A two-dimensional donor with Rashba and Dresselhaus couplings, in an in-plane Zeeman field

In effective atomic units, H = ½p² + 1.25σ_xp_y − 1.75σ_yp_x − 2σ_x − 1/r, with Pauli matrices σ. The Rashba and Dresselhaus constants are 1.5 and −0.25, with x along [110]. Enclose E, the lowest level with odd parity under x → −x combined with σ_x, in the 2D continuum.

Bounds, including intermediate ones, are rounded outwards (lower ones down, upper ones up). Gaps and percentages come from the printed numbers.

Without the attraction, H₀ has the lowest band ½p² − √((1.25p_y − 2)² + (1.75p_x)²). At its minimum the spin lies along the field, and the energy is E₀ = −1.25²/2 − 2 = −89/32. Below, a label (m, spin) stands for its normalized projection on the mirror sector, so that m = 0 with ↑ has the spinor (|↑⟩ − |↓⟩)/√2.

Absorbing the coupling into a matrix gauge field costs at most (1.5625 + 3.0625)/2, so the diamagnetic inequality gives E ≥ −2 − 2.3125 − 2 = −6.3125. Giving 0.275p² to the attraction puts its lowest level in this sector, n = 1/2, at −2/0.55. Then the band of H₀ − 0.275p² starts at −1.75²/0.9 − 0.45·2²/3 ≥ −4.0028. Together, E ≥ −7.6392. From above, the trial function e^(−λr) with n, m, spin = 1/2, 0, ↑ has ⟨H⟩ = 0.5λ² − 2λ + 2, and λ = 2 gives E ≤ 0.

To prove E ≥ ε, show that H − ε has no negative eigenvalue. For a share t of the kinetic energy, write H − ε = [t(p² + λ²)/2 − 1/r] + W. The bracket is diagonal in the Sturmians, which are Coulomb functions with the common exponent λ and ⟨1/r⟩ = 1. Its entries are tλn − 1, with n = radial nodes + |m| + ½, so only the first few are negative. If W ≥ 0, then W ≥ WP(PWP)⁻¹PW for any projector P (Aronszajn), and with P on a few Sturmians that leaves a finite matrix. For one function φ, with w = ⟨s, Wφ⟩ on each Sturmian s, the determinant changes sign, so that one negative eigenvalue is lifted, if ⟨φ, Wφ⟩ + Σw²/(tλn − 1) < 0. Sturmians left out of a table have w = 0.

Take t = 0.42, λ = 2.5 and ε = −4.8. Then the band of H₀ − 0.21p² starts at −1.75²/1.16 − 0.58·2²/3 ≥ −3.41342. That is at least ε + tλ²/2 = −3.4875, so W ≥ 0. For the single Sturmian φ with n, m, spin = 1/2, 0, ↑,
  Wφ = [0.725/r + 1.675 + 1.25σ_xp_y − 1.75σ_yp_x − 2σ_x]φ.
The table has each operator's element between s and φ at λ = 1. By scaling, w is their sum with the weights 1.675/2.5 = 0.67, 1.25, −1.75 and −2/2.5 = −0.8, plus 0.725 for s = φ.
s (n, m, spin) | overlap | σ_xp_y | σ_yp_x | σ_x | w | tλn − 1 | w²/(tλn − 1)
1/2, 0, ↑ | 1/2 | 0 | 0 | −1/2 | 1.460 | −0.475 | −4.488
3/2, 0, ↑ | −1/2 | 0 | 0 | 1/2 | −0.7350 | 0.575 | 0.9395
3/2, 1, ↑ | 0 | −√2/4 | −√2/4 | 0 | 0.1768 | 0.575 | 0.05436
3/2, 1, ↓ | 0 | √2/4 | −√2/4 | 0 | 1.061 | 0.575 | 1.958
The last column and ⟨φ, Wφ⟩ = 1.460 add up to −0.076 < 0. That lifts the bracket's only negative entry, so E ≥ −4.8.

A mixture φ = Σ c·s does better, at t = 0.38, λ = 2 and ε = −4.19. Then the band of H₀ − 0.19p² starts at −1.75²/1.24 − 0.62·2²/3 ≥ −3.29643. That covers ε + tλ²/2 = −3.43. With ⟨X⟩ for ⟨s, Xφ⟩ at λ = 2,
  w = ⟨s, Wφ⟩ = 1.24·n·c + 2.19⟨1⟩ + 1.25⟨σ_xp_y⟩ − 1.75⟨σ_yp_x⟩ − 2⟨σ_x⟩.
s (n, m, spin) | c | ⟨1⟩ | ⟨σ_xp_y⟩ | ⟨σ_yp_x⟩ | ⟨σ_x⟩ | w | tλn − 1 | w²/(tλn − 1)
1/2, 0, ↑ | 20 | 4.0000 | −1.0607 | 3.8891 | −4.0000 | 21.028 | −0.62 | −713.19
3/2, 0, ↑ | 4 | −2.0000 | 0 | 0 | 2.0000 | −0.94000 | 0.14 | 6.3114
3/2, 1, ↑ | −4 | −3.000000 | −7.071068 | −7.071068 | −5.250000 | 0.025534 | 0.14 | 0.00466
3/2, 1, ↓ | −7 | −5.2500 | 7.0711 | −7.0711 | −3.0000 | 2.6958 | 0.14 | 51.910
5/2, 0, ↑ | 0 | −2.00000 | 1.06066 | −3.88909 | 2.00000 | −0.24827 | 0.9 | 0.0685
5/2, 1, ↑ | 0 | 1.7321 | −2.4495 | −2.4495 | 3.0311 | −1.0442 | 0.9 | 1.21
5/2, 1, ↓ | 0 | 3.0311 | 2.4495 | −2.4495 | 1.7321 | 10.522 | 0.9 | 123.01
5/2, 2, ↑ | 0 | 0 | −6.0622 | −6.0622 | 0 | 3.0311 | 0.9 | 10.208
5/2, 2, ↓ | 0 | 0 | −3.4641 | 3.4641 | 0 | −10.392 | 0.9 | 119.99
Here Σ cw = 397.8 and the last column sums to −400.5. Their total is negative, so E ≥ −4.19.

Now P takes all Sturmians with n ≤ N. The upper bound is Rayleigh–Ritz's in the same shells, with its own λ, and both are checked in interval arithmetic.
N | functions | λ | t | lower | upper | gap/binding | seconds, given λ
1/2 | 1 | 2.7 | 0.39 | −4.8 | 0.0 | 5.3 | 0.009
3/2 | 4 | 2.4 | 0.31 | −4.05 | −3.16 | 0.97 | 0.009
5/2 | 9 | 2.4 | 0.25 | −3.782 | −3.614 | 0.18 | 0.009
9/2 | 25 | 2.4 | 0.23 | −3.7004 | −3.6916 | 0.0096 | 0.01
13/2 | 49 | 2 | 0.29 | −3.69559 | −3.69527 | 3.5e-4 | 0.01
19/2 | 100 | 2 | 0.29 | −3.6954425 | −3.6954399 | 2.8e-6 | 0.02
27/2 | 196 | 2 | 0.29 | −3.6954412687 | −3.6954412653 | 3.7e-9 | 0.04
The binding energy obeys 0.9141912653 ≤ E₀ − E ≤ 0.9141912687, and relative gaps use its lower end. The earlier lower bounds fall short of the best upper one by 286% (diamagnetic inequality), 431% (shared kinetic energy), 121% (one-function projection) and 54% (mixture).

Perturbation theory from −2 adds 2 at first order, and −2.3125 (|m| = 1) at second order. Its total, −2.31, is above the best upper bound by 152% of the binding energy.

Keeping only the lowest angular momenta, at N = 13/2 and the same λ, with t searched afresh:
max abs(m) | its weight in ψ at N = 27/2 (uncertified) | lower | upper
0 | 0.2468 | −4.60 | 0.0
1 | 0.5843 | −3.96 | −3.25
2 | 0.1607 | −3.732 | −3.672
3 | 0.0073 | −3.6975 | −3.6936
4 | 7.2e-4 | −3.69582 | −3.69493

The best Ritz function's moments (uncertified), with the first trial's in brackets, are ⟨1/r⟩ ≈ 2.31 (4.00), ⟨r⟩ ≈ 0.827 (0.500), ⟨σ_xp_y⟩ ≈ −0.593 (0), ⟨σ_yp_x⟩ ≈ 1.47 (0) and ⟨σ_x⟩ ≈ 0.440 (−1.00).

Other levels, bounded the same way:
sector | level | lower | upper | level − E ≥ | ≤
even mirror parity | 1 | −5.41906 | −5.41887 | −1.72362 | −1.72342

Varying the Zeeman field:
Zeeman field | E₀ | binding at least | at most
0 | −49/32 | 2.39691 | 2.39692
1 | −179/96 | 1.68322 | 1.68323
2 | −89/32 | 0.91419 | 0.91420
4 | −4.78125 | 0.42894 | 0.42895
8 | −8.78125 | 0.30046 | 0.30047